The transverse-field Ising model on a centred octahedron, at Γ = 3

With Pauli matrices on 7 sites, H = C − Γ Σ Xᵢ and C = Σ J ZᵢZⱼ over 18 bonds:
J = 2 on 4–7, 5–7, 6–7
J = 1 on 1–5, 2–6, 3–4
J = −1 on 1–2, 1–3, 1–4, 1–7, 2–3, 2–5, 2–7, 3–6, 3–7, 4–5, 4–6, 5–6
Bound the lowest energy E₀.

Bounds are rounded outwards (lower ones down, upper ones up), and the values g(b) are rounded down before they are summed. Errors come from the printed bounds.

C is least, −15, in 2 configurations, such as {4,5,6} down, which frustrates 1–4, 2–5, 3–6. So −15 − 7×3 = −36 ≤ E₀ ≤ −21, the energy with every X = 1. Give each site half of its bonds' energy, of size at most ½Σ|J|. Xᵢ anticommutes with that, so E₀ ≥ −3×√(3² + 2.5²) − 3×√(3² + 3²) − √(3² + 4.5²) ≥ −29.852.

No off-diagonal element is positive, so E₀ ≥ min Hψ/ψ over configurations, for any ψ > 0 (Barta). Take ψ = r^(C/2) with r = 0.854. If flipping site i raises C by 2bᵢ, then Hψ/ψ = Σ g(bᵢ) with g(b) = −b/2 − 3×0.854ᵇ, which is at least −5.225 at b = 9, −4.494 at 7, −4.164 at 6, −3.863 at 5, −3.596 at 4, −3.369 at 3, −3.188 at 2, −3.062 at 1, −3 at 0, −3.013 at −1, −3.114 at −2, −3.317 at −3, −3.641 at −4, −4.105 at −5, −4.734 at −6, −5.556 at −7, −7.917 at −9. The worst configuration at each value of C:
C | configurations | down spins of the worst | Hψ/ψ
−15 | 2 | {4,5,6} | g(9) + 3g(4) + 3g(3) ≥ −26.12
−9 | 8 | {1,4,5,6} | g(7) + g(6) + g(4) + g(2) + 2g(1) + g(−3) ≥ −24.883
−7 | 12 | {4,5} | 2g(5) + g(3) + 2g(2) + g(1) + g(−4) ≥ −24.174
−5 | 6 | {2,4,5} | g(4) + 2g(3) + g(2) + g(1) + g(−1) + g(−2) ≥ −22.711
−3 | 14 | {4} | g(5) + g(3) + 2g(1) + g(0) + 2g(−2) ≥ −22.584
−1 | 18 | {1,4,5} | g(4) + 2g(3) + g(0) + g(−1) + g(−3) + g(−4) ≥ −23.305
1 | 12 | {2,3,4,5} | g(4) + 2g(1) + g(0) + g(−1) + g(−3) + g(−4) ≥ −22.691
3 | 26 | {1,2,3} | 3g(1) + 3g(0) + g(−9) ≥ −26.103
5 | 18 | {1,2} | g(2) + g(0) + 3g(−1) + g(−2) + g(−7) ≥ −23.897
7 | 6 | {3,4} | g(1) + 2g(−1) + 2g(−2) + g(−4) + g(−5) ≥ −23.062
9 | 6 | {2,3,4} | g(−1) + 2g(−2) + 3g(−3) + g(−4) ≥ −22.833
So Barta's bound is E₀ ≥ −26.12.

The eigenvector certifies −23.91717 ≤ E₀ ≤ −23.91716. It has mean X ≈ 0.82, and weight ≈ 0.22 on the 2 minima of C. Optimized Barta and Rayleigh bounds, with sizes counted after symmetry, and errors from that upper end relative to the 2.91716 that it gains below −21:
  log ψ ∝ C (1 parameter): −26.114 (75%) and −23.772 (5.0%)
  a weight per bond (6 parameters): −24.604 (24%) and −23.895 (0.76%)
  + ZᵢZⱼ at distance 2 (7 parameters): −24.350 (15%) and −23.9079 (0.32%)
  + any function of each bᵢ (20 parameters): −23.9212 (0.14%) and −23.9171 (<0.01%)
Minimizing ⟨H⟩ subject only to ⟨O†O⟩ ≥ 0 needs no enumeration. It gives −24.240 (11%; 24 moments) with O spanned by 1 and single Paulis, −24.240 (11%; 67 moments) with bond ZZ too and −23.9173 (<0.01%; 356 moments, 0.5 s) with all bond strings.

The two simple lower bounds at other fields, each retuned, with wC shared out among the sites and the rest bounded by C's minimum:
Γ | w | anticommutation ≥ | r | Barta ≥ | E₀ ≤
0.25 | 0.1 | −16.25 | 0.63 | −15.31 | −15.05
1 | 0.35 | −19.96 | 0.741 | −17.20 | −15.93
10 | 1 | −73.22 | 0.9497 | −71.41 | −70.72